Raising a lower bound one Pauli string at a time: four C–C σ bonds of [1.1.1]propellane

[1.1.1]propellane (C₅H₆, SMILES C1C23CC12C3, with its heavy atoms numbered from the left). Bond lengths in Å: C4–C5, C1–C4, C2–C5 1.51; C2–C4 1.60. We keep 8 electrons in 8 localized RHF/6-31G orbitals, and freeze the other 28. Filled in the mean field: 1 = σ(C1–C4), 2 = σ(C2–C5), 3 = σ(C4–C5), 4 = σ(C2–C4). Empty: 5 = σ*(C2–C4), 6 = σ*(C2–C5), 7 = σ*(C1–C4), 8 = σ*(C4–C5).

We keep only the states in which each of the orbital pairs (1, 7), (2, 6), (3, 8) and (4, 5) holds one up and one down electron. Each electron is then a qubit, which is 0 in the first orbital of its pair and 1 in the second. Qubits 1, 2, 3 and 4 are the pairs' up electrons, and 5, 6, 7 and 8 their down electrons. Leaving out states can only raise the energy, so a lower bound for these qubits is not one for the whole active space. In Pauli strings, with rounded coefficients in millihartree and without its constant or any very small terms, H is defined as the average of this sum and its image under the exchange of qubits 1 ↔ 5, 2 ↔ 6, 3 ↔ 7 and 4 ↔ 8:
−842 Z1 + 2 X2 − 804 Z2 − 27 X3 − 843 Z3 + 22 X4 − 693 Z4 + 21 X1X2 + 3 X1Z2 − 64 X1X3 + 2 Z1Z3 + 87 X1X4 − 2 Y1Y4 + 3 Z1X4 − 2 Z1Z4 + 142 X1X5 − 19 X1Z5 + 14 Z1Z5 + 22 X1X6 + 4 X1Z6 − 2 Z1X6 − 81 X1X7 + 7 X1Z7 − 7 Z1X7 + 97 X1X8 + 3 X1Z8 − 6 Z1X8 + 64 X2X3 + 9 X2Z3 − 3 Y2Y3 + 8 Z2X3 + 94 X2X4 − 17 X2Z4 − 6 Y2Y4 − 2 Z2X4 − 4 Z2Z4 + 146 X2X6 + 26 X2Z6 + 14 Z2Z6 + 89 X2X7 + 13 X2Z7 + 10 Z2X7 + 2 Z2Z7 + 125 X2X8 − 29 X2Z8 + 15 Z2X8 − 87 X3X4 + 2 Y3Y4 + 3 Z3X4 − 2 Z3Z4 + 142 X3X7 + 19 X3Z7 + 14 Z3Z7 − 97 X3X8 − 3 X3Z8 − 6 Z3X8 + 136 X4X8 − 31 X4Z8 + 8 Z4Z8

E₀ is the lowest eigenvalue of this H. Its energy is linear in the moments, the expectation values of Pauli strings. As H is real, we can take the state to be real, so that strings with an odd number of Y's have moment zero. We also average the state over the exchange, so that a string and its image have the same moment. Minimizing ⟨H⟩ over all values of the moments that meet a chosen set of necessary conditions is a semidefinite program, and gives a lower bound (the moment or sum-of-squares hierarchy, or bootstrap).

The conditions that we impose are:
- Box bounds: every moment is within ±1.
- The square O†O has ⟨O†O⟩ ≥ 0 for every real combination O of the operators in a chosen basis, so that their moment matrix ⟨A†B⟩ is positive semidefinite. The basis can hold 1 and any string on one or two qubits, times i if it has an odd number of Y's. Products follow from X² = Y² = Z² = 1, XY = iZ, YZ = iX and ZX = iY. A moment enters the program when it first appears in H or in a condition, so a larger basis can bring new unknowns. So we test a candidate on the known part of its matrix, leaving out the operators whose products with it are new moments.

This H is small enough to diagonalize, so we do that first. To make a trial state, we take the main kets of the exact lowest state, and optimize and round their amplitudes. This trial state, which we don't normalize, gives an upper bound. Its kets give the qubits in order, with Z = 1 on 0 and Z = −1 on 1.
ψ = 200|00000000⟩ − 17|01000100⟩ − 17|00010001⟩ − 16|10001000⟩ − 16|00100010⟩ − 7|00010100⟩ − 7|01000001⟩ − 5|00100100⟩ − 5|01000010⟩ + 5|00010010⟩ + 5|00100001⟩ − 4|10010000⟩ − 4|01010000⟩ + 4|00110000⟩ − 4|00011000⟩ − 4|10000001⟩ − 4|00001001⟩ − 4|00000101⟩ + 4|00000011⟩ − 3|01100000⟩ + 3|00101000⟩ + 3|10000010⟩ − 3|00000110⟩ + 2|10100000⟩ + 2|00001010⟩ + 2|01100110⟩ + 2|10011001⟩ + 2|01010101⟩ + 2|00110011⟩ + |11001100⟩ + |10011100⟩ + |10101010⟩
Its energy is U ≈ −3201.838, and its correlation energy, counted from its first ket, is 66. By the gap we mean U minus the lower bound, and by a gain or loss a rise or fall of the lower bound. We also use E₀ to judge our progress and decide when to stop.

We start with these operators in the basis:
Basis: 1, X1, Z1, X2, Z2, X3, Z3, X4, Z4, X5, Z5, X6, Z6, X7, Z7, X8, Z8
The bound is then −3777.

At each step we look for single operators or small groups that would rule out the current minimizer, and shortlist them, mainly by cheap estimates that use ψ. We try each candidate by solving again, and keep the one that raises the bound most per operator. Those that we show or work through are picked afterwards: the winner, and a sample that favours large gains and violations. Choices are made before rounding, and ties or very near ties are broken arbitrarily. Gains, losses and computed bounds follow from the rounded gaps, so a very small gain or loss shows as zero. Moments, matrix entries, weights and other diagnostics are each rounded from unrounded values, so they can disagree in the last digits, or show as zero when small. Numbers are computed in floating point unless they are called proved. Proved bounds are rounded outwards, and the windows between them come from the printed numbers, as do percentages. By the minimizer we mean the optimal moments, taken near their analytic centre if they aren't unique.

The dual solution is a certificate: it writes ⟨H⟩ as the bound plus nonnegative terms, such as weighted squares. A term's slack is its value in ψ, so the slacks add up to the gap and show where the bound, or ψ, falls short. In a tight certificate, an operator's square can therefore have a large weight only if the operator nearly annihilates ψ. A certificate's split into squares isn't unique, so squares that we quote in different places can come from different splits.

Step 1. The gap is 575. We try 35 candidates, and show 8.
Terms with most slack, taking at most one from each block: the square of X4 + X8 + 0.87 X1 + 0.87 X5 + … with weight 49 has 171.
(a) The minimizer has ⟨Y2Y4⟩ = 1 (0.05 in ψ; coefficient −6 in ⟨H⟩, counting every term with this moment), ⟨X2X4⟩ = 0.81 (−0.03 in ψ; coefficient 94 in ⟨H⟩) and ⟨Z2Z4⟩ = 1.00. For O = iY2Z4 + 0.9 X2 − 0.9 X4,
⟨O†O⟩ = 2.62 − 1.8⟨Z2Z4⟩ − 1.8⟨Y2Y4⟩ − 1.62⟨X2X4⟩ = 2.62 − 1.80 − 1.80 − 1.31 = −2.29, against 0.85 in ψ.
Adding iY2Z4 gains 138.
(b) The minimizer has ⟨X2X6⟩ = −1.00 (−0.16 in ψ; coefficient 146 in ⟨H⟩) and ⟨Z2⟩ = 1.00. For O = X2 + 0.7 iY2 + 0.7 X6,
⟨O†O⟩ = 1.98 − 1.4⟨Z2⟩ + 1.4⟨X2X6⟩ = 1.98 − 1.40 − 1.40 = −0.82, against 0.38 in ψ.
Adding iY2 gains 153.
Gains from other candidates: iY6 → 153; iY2Z3 → 142; iZ2Y3 → 133; X3Z7 → 102; iX4Y8 → 89; iY6Z7 → 142.
We keep iY2. To see why iY2 and X2 go together, note that iY2|00000000⟩ = −X2|00000000⟩. So this ket of ψ is annihilated by iY2 + X2. Its square averages to 0.038 in ψ, against 1.0 for iY2 alone. The new certificate has iY2 in the square of X2 + 0.98 iY2 + 0.21 X6 + 0.16 X8 + …, with weight 346.

Step 2. The gap is 422. We try 29 candidates, and show 10.
Terms with most slack: the square of X3 − X5 − X1 + 0.99 X7 + … with weight 40 has 168.
(a) The minimizer has ⟨X1X3⟩ = −1 (0.01 in ψ; coefficient −64 in ⟨H⟩), ⟨Y2Y3⟩ = 1 (0.03 in ψ; coefficient −3 in ⟨H⟩) and ⟨Z3⟩ = 1.00. For O = X3 + iY3 + 0.6 X1 − 0.6 iY2,
⟨O†O⟩ = 2.72 − 2⟨Z3⟩ + 1.2⟨X1X3⟩ − 1.2⟨Y2Y3⟩ = 2.72 − 2.00 − 1.20 − 1.20 = −1.68, against 0.73 in ψ.
Adding iY3 gains 155.
(b) The minimizer has ⟨X4X8⟩ = −1.00 (−0.16 in ψ; coefficient 136 in ⟨H⟩) and ⟨Z1Z4⟩ = 1. For O = Z4 − 0.7 Z1 + 0.7 iY4X8,
⟨O†O⟩ = 1.98 − 1.4⟨Z1Z4⟩ + 1.4⟨X4X8⟩ = 1.98 − 1.40 − 1.40 = −0.82, against 0.40 in ψ.
Adding iY4X8 would bring in the new moments ⟨Y4Y8⟩ and ⟨Y2Y4X8⟩. It gains 96.
Gains from other candidates: iY8 → 139; iY1Z4 → 134; iZ3Y6 and iZ3Y8 → 120; iY3X7 → 109; iX4Y8 → 96; Z4X8 → 97; iY5Z8 → 134; iY6Z7 → 3.
We keep iY3. Note that iY3|00000000⟩ = −X3|00000000⟩. So this ket of ψ is annihilated by iY3 + X3. Its square averages to 0.034 in ψ, against 1.0 for iY3 alone. The new certificate has iY3 in the square of X3 + 0.98 iY3 + 0.18 X7 − 0.11 X8 + …, with weight 397.

In tables, O combines the new operators, and perhaps some already in the basis, so that its square has a negative average at the minimizer.

Step 3. The gap is 266.5. We try 30 candidates, and show 7.
Terms with most slack: the square of X5 + 0.99 X1 + 0.8 X8 + 0.77 X4 + … with weight 57 has 136.
The off-diagonal moments that lower the minimizer's energy most, relative to ψ, are ⟨X1X5⟩ = −1.00 (−0.16 in ψ; coefficient 142 in ⟨H⟩), ⟨X4X8⟩ = −1.00 (−0.16 in ψ; coefficient 136 in ⟨H⟩) and ⟨X1X8⟩ = −0.99 (−0.03 in ψ; coefficient 97 in ⟨H⟩).
The minimizer has ⟨X1X4⟩ = 0.99 (−0.03 in ψ; coefficient 87 in ⟨H⟩), ⟨Y1Y4⟩ = 1 (0.05 in ψ; coefficient −2 in ⟨H⟩) and ⟨Z1Z4⟩ = 1. For O = Z1 − Z4 + iX1Y4 − iY1X4,
⟨O†O⟩ = 4 − 4⟨Z1Z4⟩ − 4⟨Y1Y4⟩ − 4⟨X1X4⟩ = 4.00 − 4.00 − 4.00 − 3.96 = −7.96, against 0.08 in ψ.
Adding iX1Y4 and iY1X4 would bring in 4 new moments. They gain 10.6, and separately they gain 10.4 and 10.5.
Other candidates:
add | O | ⟨O†O⟩ | in ψ | gain
iY4 | iY4 − 0.6 iY2 + 0.6 iY3 + 0.6 X4 | −1.5 | 0.77 | 132.8
iY8 | X8 + 0.7 X4 + 0.7 iY8 | −0.82 | 0.38 | 125.2
X1Z5 | X1 + 0.7 X5 − 0.7 X1Z5 | −0.82 | 0.38 | 116.8
Z1X5 | X5 + 0.7 X1 − 0.7 Z1X5 | −0.82 | 0.38 | 116.8
iZ1Y8 | X8 + 0.7 X4 + 0.7 iZ1Y8 | −0.82 | 0.40 | 104.4
X4Z8 | X4 + 0.7 X8 − 0.7 X4Z8 | −0.82 | 0.38 | 99.3
We keep iY4. Note that iY4|00000000⟩ = −X4|00000000⟩. So this ket of ψ is annihilated by iY4 + X4. Its square averages to 0.042 in ψ, against 1.0 for iY4 alone. The new certificate has iY4 in the square of X4 + 0.98 iY4 + 0.19 X8 + 0.11 X5 + …, with weight 334.

Step 4. The gap is 133.7. We try 30 candidates, and show 12.
Terms with most slack: the square of X5 + 0.99 X1 + 0.3 X4 + 0.27 iY4 + … with weight 71 has 114.
(a) The minimizer has ⟨X1X5⟩ = −1.00 (−0.16 in ψ; coefficient 142 in ⟨H⟩) and ⟨Z1⟩ = 1.00. For O = X5 + 0.7 X1 − 0.7 Z1X5,
⟨O†O⟩ = 1.98 + 1.4⟨X1X5⟩ − 1.4⟨Z1⟩ = 1.98 − 1.40 − 1.40 = −0.82, against 0.38 in ψ.
Adding Z1X5 would bring in 12 new moments. It gains 120.0.
(b) The minimizer has ⟨Y1Y4⟩ = 1 (0.05 in ψ; coefficient −2 in ⟨H⟩). For O = iY1 + 0.7 X1 − 0.7 iY4,
⟨O†O⟩ = 1.98 − 1.4⟨Z1⟩ − 1.4⟨Y1Y4⟩ = 1.98 − 1.40 − 1.40 = −0.82, against 0.54 in ψ.
Adding iY1 would bring in the new moments ⟨Y1Y2⟩ and ⟨Y1Y3⟩. It gains 128.7.
Gains from other candidates: iY1Z2 → 88.8; iX1Y4 → 2.7; iY1Z4 → 87.5; X1X5 → 120.5; iX1Y5 → 119.8; X1Z5 → 120.0; iY1Z6 → 88.8; iY1Z8 → 84.9; iZ4Y5 → 84.9; iZ6Y7 → 0.1.
We keep iY1. Note that iY1|00000000⟩ = −X1|00000000⟩. So this ket of ψ is annihilated by iY1 + X1. Its square averages to 0.030 in ψ, against 1.0 for iY1 alone. The new certificate has iY1 in the square of X1 + 0.98 iY1 + 0.17 X5 + 0.05 X8 + …, with weight 400.

Step 5. The gap is 5.03. We try 30 candidates, and show 12.
The minimizer has ⟨Z3Z8⟩ = 0.920 (0.96 in ψ), ⟨Z3⟩ = 0.981 and ⟨Z4⟩ = 0.976. For O = Z4 + Z7 − Z4Z7 − 1,
⟨O†O⟩ = 4 + 4⟨Z3Z8⟩ − 4⟨Z3⟩ − 4⟨Z4⟩ = 4.000 + 3.680 − 3.924 − 3.904 = −0.148, against 0.011 in ψ.
Adding Z4Z7 would bring in 12 new moments. It gains 0.06. The new minimizer satisfies this square mainly by moving ⟨Z3Z8⟩ from 0.920 to 0.956.
Gains from other candidates: X1X5 → 0.76; X1Z5 → 0.78; iY1X5 → 0.02; Z1X5 and iZ1Y5 → 0.81; X2X6 → 0.89; X2Z6 → 0.94; Z2Z6 → 0.67; X3Z7 → 0.78; Z4Z6 → 0.17; X4Z8 → 0.56; Z4Z8 → 0.43.
We keep X2Z6. Note that X2Z6|00000000⟩ = X2|00000000⟩. So this ket of ψ is annihilated by X2Z6 − X2. Its square averages to 0.038 in ψ, against 1.0 for X2Z6 alone. The new certificate has X2Z6 in the square of X2 + 0.55 iY2 − 0.44 X2Z6 + 0.16 X6 + …, with weight 34.

Step 6. The gap is 4.09. We try 29 candidates, and show 7.
The minimizer has ⟨Z1Z5⟩ = 0.930 (1.00 in ψ), ⟨Z1⟩ = 0.982 and ⟨X1X5⟩ = −0.169. For O = X1 + 0.5 iY1 − 0.5 X1Z5 + 0.2 X5,
⟨O†O⟩ = 1.54 − 2⟨Z1⟩ + 0.4⟨X1X5⟩ + 0.5⟨Z1Z5⟩ = 1.540 − 1.964 − 0.068 + 0.465 = −0.027, against 0.0052 in ψ.
Adding X1Z5 would bring in 13 new moments. It gains 0.78.
Gains from other candidates: iY8 → 0.06; X1X5 → 0.76; X3X7 → 0.69; Z6X7 → 0.03; Z6X8 → 0.07; iZ6Y8 → 0.08.
We keep X1Z5. The new certificate has X1Z5 in the square of X1 + 0.57 iY1 − 0.42 X1Z5 + 0.16 X5 + …, with weight 30.

Step 7. The gap is 3.31. We try 29 candidates, and show 7.
(a) The minimizer has ⟨Z3Z7⟩ = 0.924 (0.99 in ψ), ⟨Z3⟩ = 0.981 and ⟨X3X7⟩ = −0.163. For O = X3 + 0.5 iY3 − 0.5 X3Z7 + 0.2 X7,
⟨O†O⟩ = 1.54 − 2⟨Z3⟩ + 0.4⟨X3X7⟩ + 0.5⟨Z3Z7⟩ = 1.540 − 1.962 − 0.065 + 0.462 = −0.025, against 0.0080 in ψ.
Adding X3Z7 would bring in 14 new moments. It gains 0.69.
(b) The minimizer has ⟨Z3Z4⟩ = 0.998 (0.964 in ψ) and ⟨X4X8⟩ = −0.175. For O = X8 + iZ7Y8 + 0.2 X4,
⟨O†O⟩ = 2.04 − 2⟨Z3Z4⟩ + 0.4⟨X4X8⟩ = 2.040 − 1.996 − 0.070 = −0.026, against 0.048 in ψ.
Adding iZ7Y8 would bring in 4 new moments. It gains 0.13.
Gains from other candidates: Z1X5 → 0.09; iY2Z6 → 0.09; X3X7 → 0.65; Z4Z6 → 0.07; Z6X8 → 0.07.
We keep X3Z7.

Step 8. The gap is 2.621. We try 29 candidates, and show 7.
Off the diagonal, the energy is lowered most by ⟨X4X8⟩ = −0.174 (−0.162 in ψ; coefficient 136 in ⟨H⟩), ⟨X1X7⟩ = 0.034 (0.024 in ψ; coefficient −81 in ⟨H⟩), ⟨X1X8⟩ = −0.038 (−0.032 in ψ; coefficient 97 in ⟨H⟩) and ⟨X2X8⟩ = −0.068 (−0.064 in ψ; coefficient 125 in ⟨H⟩).
add | O | ⟨O†O⟩ | in ψ | gain
Z1X5 | X4 + iY4 + 0.9 Z1X5 − 0.8 X5 + 0.2 X8 | −0.070 | 0.030 | 0.098
iZ2Y4, iZ3Y4 | X4 + 0.5 iZ2Y4 + 0.5 iZ3Y4 + 0.2 X8 | −0.017 | 0.032 | 0.168
X4X8 | Z4 + Z8 − 0.3 X4X8 − 2 | −0.12 | 0.038 | 0.401
X4Z8 | X4 + 0.5 iY4 − 0.5 X4Z8 + 0.2 X8 | −0.029 | 0.011 | 0.428
iZ5Y8 | X8 + X2Z6 − 0.9 X2 + 0.9 iZ5Y8 | −0.12 | 0.093 | 0.116
Z6X8 | X2 − X8 − X2Z6 + Z6X8 | −0.32 | 0.056 | 0.071
iZ6Y8 | X8 + X2Z6 + 0.9 iZ6Y8 − 0.8 X2 | −0.11 | 0.11 | 0.136
We keep X4Z8. The new certificate has X4Z8 in the square of X4 + 0.57 iY4 − 0.43 X4Z8 + 0.17 X8 + …, with weight 17.

Step 9. The gap is 2.193. We try 29 candidates, and show 8.
add | O | ⟨O†O⟩ | in ψ | gain
iY6 | X6 + X4Z8 + 0.9 iY6 − 0.8 X4 | −0.11 | 0.083 | 0.245
iY8 | X8 + X2Z6 − 0.9 X2 + 0.9 iY8 | −0.11 | 0.069 | 0.237
iY2Z6 | X2Z6 + 0.6 iY2Z6 + 0.4 iY2 + 0.2 X8 + 0.12 X7 | −0.0072 | 0.038 | 0.100
X2X8, iX2Y8 | Z6 − 0.9 Z8 + 0.8 X2X8 + 0.7 iX2Y8 | −0.14 | 0.083 | 0.099
Z2X8 | X8 + X2Z6 + 0.9 iY2 − 0.9 Z2X8 | −0.13 | 0.037 | 0.077
Z4X8 | X2 + Z4X8 + 0.9 iY2 − 0.8 X8 | −0.11 | 0.083 | 0.222
X6Z8 | X4 − X6 − X4Z8 + X6Z8 | −0.33 | 0.064 | 0.038
Z6X8 | X2 − X8 − X2Z6 + Z6X8 | −0.32 | 0.056 | 0.065
We keep iY6.

Step 10. The gap is 1.948. We try 29 candidates, and show 11.
(a) The minimizer has ⟨Z1Z4⟩ = 0.994 (0.966 in ψ) and ⟨X4X8⟩ = −0.167. For O = X8 + iZ5Y8 + 0.2 X4,
⟨O†O⟩ = 2.04 − 2⟨Z1Z4⟩ + 0.4⟨X4X8⟩ = 2.0400 − 1.9880 − 0.0668 = −0.0148, against 0.043 in ψ.
Adding iZ5Y8 would bring in 6 new moments. It gains 0.080.
(b) The minimizer has ⟨X3Z4X8⟩ = 0.153 (0.05 in ψ; coefficient 0 in ⟨H⟩), ⟨Z3⟩ = 0.983, ⟨Z4⟩ = 0.98 and ⟨X3X8⟩ = 0.05. For O = X3 + 0.9 iY3 − 0.9 Z4X8 + 0.8 X8,
⟨O†O⟩ = 3.26 − 1.8⟨Z3⟩ − 1.8⟨X3Z4X8⟩ + 1.6⟨X3X8⟩ − 1.44⟨Z4⟩ = 3.260 − 1.769 − 0.275 + 0.080 − 1.411 = −0.115, against 0.062 in ψ.
Adding Z4X8 would bring in 4 new moments. It gains 0.182.
Gains from other candidates: iY7 → 0.155; iY8 → 0.162; Z1Z3 → 0.028; X1Z7 and iY1Z7 → 0.063; Z3X7 → 0.165; iZ3Y7 → 0.068; Z5X8 → 0.022; X7Z8 → 0.027; Z7X8 → 0.043.
We keep Z4X8. The new certificate has Z4X8 in the square of iY4 + 0.99 X4 + 0.16 Z4X8 − 0.05 X7 + …, with weight 288, and its cross terms with Z4X8 supply 89 of the coefficient 136 of ⟨X4X8⟩ in ⟨H⟩.

Step 11. The gap is 1.766. We try 29 candidates, and show 10.
(a) The minimizer has ⟨X3Z4Z7X8⟩ = 0.141 (0.06 in ψ; coefficient 0 in ⟨H⟩), ⟨Z3⟩ = 0.983, ⟨Z4Z8⟩ = 0.979 and ⟨X3Z4X8⟩ = 0.051. For O = Z3X7 − X4Z8 − 0.9 iY4 − 0.9 X7,
⟨O†O⟩ = 3.62 − 2⟨X3Z4Z7X8⟩ − 1.8⟨Z3⟩ − 1.8⟨Z4Z8⟩ + 1.8⟨X3Z4X8⟩ = 3.620 − 0.282 − 1.769 − 1.762 + 0.092 = −0.101, against 0.051 in ψ.
Adding Z3X7 would bring in the new moments ⟨Y3Y7⟩, ⟨X1Z3Z5X7⟩ and ⟨X2Z3Z6X7⟩. It gains 0.167.
(b) The minimizer has ⟨Z2Z4⟩ = 0.9974 (0.96 in ψ) and ⟨Y4Y8⟩ = 0.146. For O = iY4Z6 − iY4Z8 + 0.1 X8,
⟨O†O⟩ = 2.01 − 2⟨Z2Z4⟩ − 0.2⟨Y4Y8⟩ = 2.0100 − 1.9948 − 0.0292 = −0.0140, against 0.052 in ψ.
Adding iY4Z6 and iY4Z8 would bring in 9 new moments. They gain 0.195, and separately they gain 0.063 and 0.114.
Gains from other candidates: iY7 → 0.128; iY1Z5 → 0.041; Z1X5 → 0.099; Z1Z7 → 0.025; X2Z7 → 0.041; iZ2Y8 → 0.112; Z5X8 → 0.038; Z7X8 → 0.049.
We keep Z3X7.

Step 12. The gap is 1.599. We try 35 candidates, and show 7.
Terms with most slack: the square of X1 + 0.91 iY1 + 0.77 X4 + 0.65 iY4 + … with weight 228 has 0.57.
Off the diagonal, the energy is lowered most by ⟨X1X7⟩ = 0.033 (0.024 in ψ; coefficient −81 in ⟨H⟩), ⟨X1X8⟩ = −0.038 (−0.032 in ψ; coefficient 97 in ⟨H⟩) and ⟨X2X4⟩ = −0.034 (−0.029 in ψ; coefficient 94 in ⟨H⟩).
add | O | ⟨O†O⟩ | in ψ | gain
Z1X5 | Z1X5 − 0.9 X5 − 0.8 X3Z7 + 0.8 X4Z8 − 0.7 iY3 + 0.7 iY4 | −0.14 | 0.037 | 0.100
iY2Z6 | X2Z6 + 0.6 iY2Z6 − 0.4 X2 + 0.4 Z4 − 0.4 Z8 − 0.17 X6 | −0.0018 | 0.010 | 0.130
iZ2Y6, iZ4Y6 | iZ2Y6 − iZ4Y6 − 0.2 X2 | −0.023 | 0.048 | 0.176
iY3X7 | Z3 + 0.6 Z6 + 0.15 iY3X7 − 1.6 | −0.013 | 0.027 | 0.022
iY4Z6, iY4Z8 | iY4Z6 − 0.6 iY4Z8 + 0.4 X4 + 0.2 X8 | −0.016 | 0.040 | 0.162
iY4Z8 | Z5 − Z6 − 0.8 X4Z8 − 0.7 iY4Z8 + 0.6 Z4X8 − 0.5 X8 | −0.013 | 0.079 | 0.085
Z5X8 | X1 − X1Z5 − Z4X8 + Z5X8 | −0.20 | 0.073 | 0.037
We keep iY2Z6.

Step 13. The gap is 1.469. We try 29 candidates, and show 10.
add | O | ⟨O†O⟩ | in ψ | gain
iY7 | iY7 + Z3X7 + 0.9 X1 − 0.9 X1Z5 − 0.1 Z4X8 | −0.057 | 0.034 | 0.056
iZ1Y3 | iY3 + 0.6 X3 − 0.4 iZ1Y3 + 0.1 X7 | −0.0035 | 0.0087 | 0.041
Z1X5 | Z1X5 − 0.9 X5 + 0.8 iY4 − 0.8 X3Z7 + 0.8 X4Z8 − 0.7 iY3 | −0.14 | 0.036 | 0.100
Z1Z7 | Z1 + Z7 − Z1Z7 − 1 | −0.10 | 0.004 | 0.035
Z2X6, Z4X6 | Z2X6 − Z4X6 − 0.2 X2Z6 | −0.022 | 0.048 | 0.053
iZ2Y6, iZ4Y6 | iZ2Y6 − iZ4Y6 − 0.2 X2 | −0.022 | 0.048 | 0.070
X3Z6, iY3Z6 | X3 + iY3 − X3Z6 − iY3Z6 | −0.13 | 0.011 | 0.022
iZ4Y8 | X8 + X1Z5 − 0.9 X1 + 0.9 iZ4Y8 | −0.053 | 0.054 | 0.085
Z5X8 | X1 − X1Z5 − Z4X8 + Z5X8 | −0.20 | 0.073 | 0.037
iZ5Y8 | X8 + iZ5Y8 + 0.9 X1Z5 − 0.8 X1 | −0.077 | 0.083 | 0.041
We keep Z1X5.

Steps 14 to 16, showing only what we keep:
step | gap | add | O | ⟨O†O⟩ | in ψ | gain
14 | 1.369 | iX2Y6 | Z2 − 0.5 Z4 − 0.5 Z5 + 0.2 iX2Y6 | −0.028 | 0.026 | 0.086
15 | 1.283 | iZ4Y8 | iY4 + Z4X8 + 0.9 X4 + 0.8 iZ4Y8 + 0.1 X2 + 0.1 X6 | −0.017 | 0.027 | 0.066
16 | 1.217 | iZ3Y7 | Z3X7 + iZ3Y7 + 0.9 X2 − 0.9 X2Z6 + 0.2 X6 + 0.15 iY3 | −0.023 | 0.021 | 0.055

With 16 operators added, the bound is −3203.000 and the gap is 1.162. We stop here, because little is left to gain in this way.

To see which of the first 15 choices still matter, we take each out of the final basis in turn:
operators | gain when added | loss if removed now
iY2 | 153 | 8.71
iY3 | 155 | 7.43
iY4 | 132.8 | 13.13
iY1 | 128.7 | 8.62
X2Z6 | 0.94 | 0.029
X1Z5 | 0.78 | 0.833
X3Z7 | 0.69 | 0.126
X4Z8 | 0.428 | 0.176
iY6 | 0.245 | 0.206
Z4X8 | 0.182 | 0.206
Z3X7 | 0.167 | 0.164
iY2Z6 | 0.130 | 0.136
Z1X5 | 0.100 | 0.048
iX2Y6 | 0.086 | 0.094
iZ4Y8 | 0.066 | 0.069

The sum-of-squares certificate for the conditions that we chose, rounded to rational numbers and verified in exact arithmetic, proves E₀ ≥ −3203.001. These are some of its main squares:
weight | operator | slack
420 | X1 + 0.98 iY1 + 0.12 Z1X5 + 0.1 X4 + … | 0.33
410 | X3 + 0.98 iY3 + 0.16 Z3X7 + 0.1 X6 + … | 0.19
357 | X6 + 0.92 iY6 + 0.27 iY2 − 0.24 iY2Z6 + … | 0.21
330 | iY4 + 0.99 X4 + 0.17 Z4X8 − 0.07 iY6 + … | 0.23
30 | iY2 + 0.86 X2 + 0.4 X2Z6 + 0.27 iY2Z6 + … | 0.04
7.3 | Z4X8 + 0.96 iZ4Y8 − 0.14 Z3X7 − 0.18 + … | 0.01

With the trial state, we have proved −3203.001 ≤ E₀ ≤ −3201.838, a window of 1.163, or 1.8% of ψ's correlation energy. Our earlier diagonalization gave E₀ ≈ −3202.690, so the lower bound is off by 0.311 and the upper by 0.852.